Energy bounds for the spin-1 XX chain with bonds from the substitution A → AB, B → BABB

An infinite chain has spins Sₙ of length 1 (ħ = 1). A bond of type A adds SˣₙSˣₙ₊₁ + SʸₙSʸₙ₊₁ to H, and one of type B adds 0.5 (SˣₙSˣₙ₊₁ + SʸₙSʸₙ₊₁). Each site adds 0.5 (Sᶻₙ)². The letters are those of the infinite word that A → AB, B → BABB generates. Bound the ground-state energy per site, e.

Bounds are rounded outwards (lower ones down, upper ones up). Gaps come from the printed bounds.

The word begins ABBABBBABBABBABBBABBBABB. The letter counts transform by [[1, 1], [1, 3]], with leading eigenvalue 2 + √2, so A and B have frequencies (2 − √2)/2 and √2/2. Counting longer words in the substituted ones gives theirs likewise. Share each term equally among the windows of three spins that hold it. H is the sum of the windows' operators, so e is at least the mean of their lowest levels.

bonds | frequency | operator | lowest level
AB | (2 − √2)/2 | 0.5 (Sˣ₁Sˣ₂ + Sʸ₁Sʸ₂) + 0.25 (Sˣ₂Sˣ₃ + Sʸ₂Sʸ₃) + (1/6) (Sᶻ₁)² + (1/6) (Sᶻ₂)² + (1/6) (Sᶻ₃)² | −0.7307
BA | (2 − √2)/2 | 0.25 (Sˣ₁Sˣ₂ + Sʸ₁Sʸ₂) + 0.5 (Sˣ₂Sˣ₃ + Sʸ₂Sʸ₃) + (1/6) (Sᶻ₁)² + (1/6) (Sᶻ₂)² + (1/6) (Sᶻ₃)² | −0.7307
BB | −1 + √2 | 0.25 (Sˣ₁Sˣ₂ + Sʸ₁Sʸ₂) + 0.25 (Sˣ₂Sˣ₃ + Sʸ₂Sʸ₃) + (1/6) (Sᶻ₁)² + (1/6) (Sᶻ₂)² + (1/6) (Sᶻ₃)² | −0.4230

So e ≥ −0.6033.

On four spins equal shares give −0.5752. Shares may depend on the word, if they still add up along the chain. These optimized and rounded ones do better:

bonds | frequency | operator | lowest level
ABB | (2 − √2)/2 | 0.2 (Sˣ₁Sˣ₂ + Sʸ₁Sʸ₂) + 0.2 (Sˣ₂Sˣ₃ + Sʸ₂Sʸ₃) + 0.1 (Sˣ₃Sˣ₄ + Sʸ₃Sʸ₄) + 0.2 (Sᶻ₂)² + 0.2 (Sᶻ₃)² | −0.42200
BAB | (2 − √2)/2 | 0.2 (Sˣ₁Sˣ₂ + Sʸ₁Sʸ₂) + 0.6 (Sˣ₂Sˣ₃ + Sʸ₂Sʸ₃) + 0.2 (Sˣ₃Sˣ₄ + Sʸ₃Sʸ₄) + 0.3 (Sᶻ₂)² + 0.3 (Sᶻ₃)² | −0.91588
BBA | (2 − √2)/2 | 0.1 (Sˣ₁Sˣ₂ + Sʸ₁Sʸ₂) + 0.2 (Sˣ₂Sˣ₃ + Sʸ₂Sʸ₃) + 0.2 (Sˣ₃Sˣ₄ + Sʸ₃Sʸ₄) + 0.3 (Sᶻ₂)² + 0.2 (Sᶻ₃)² | −0.39179
BBB | (−4 + 3√2)/2 | 0.1 (Sˣ₁Sˣ₂ + Sʸ₁Sʸ₂) + 0.3 (Sˣ₂Sˣ₃ + Sʸ₂Sʸ₃) + 0.1 (Sˣ₃Sˣ₄ + Sʸ₃Sʸ₄) + 0.3 (Sᶻ₂)² + 0.2 (Sᶻ₃)² | −0.38565

So e ≥ −0.5534.

From above, cut the chain into blocks in symmetrized ground states, so that cut bonds average to zero. For example, open blocks have ground energies −1.000 for A, −0.366 for B, −1.648 for ABB, −1.615 for BAB and −1.053 for BBB. Optimized cuts give e ≤ −0.337 for blocks of up to 2 spins, −0.424 for 4, −0.458 for 6, −0.473 for 8 and −0.481 for 10. With up to six, the main blocks are BABBA (27% of the spins), ABBAB (24%) and ABBBA (18%). After 5 substitutions A and B become blocks of 232 and 560 spins that tile the chain with the frequencies of A and B. On them, matrix-product states of bond dimension 16 have energies of at most −119.13 and −287.92, so the mean energy over the mean length gives e ≤ −0.514.

In the optimized lower bounds below, each window may pass to the next any operator on their common spins, which can beat the shares printed above. A gap is the distance to −0.514, as a fraction of that bound's depth below the infinite-temperature energy of 1/3.

spins | words | equal shares | gap | optimized | gap | time
3 | 3 | −0.6033 | 11% | −0.584 | 8.3% | 0.2 s
4 | 4 | −0.5752 | 7.2% | −0.552 | 4.5% | 0.4 s
5 | 5 | −0.561 | 5.5% | −0.537 | 2.7% | 5 s

Hence −0.537 ≤ e ≤ −0.514. The lower bound comes from the optimized windows of five spins in this table, by a separate certificate that is not printed.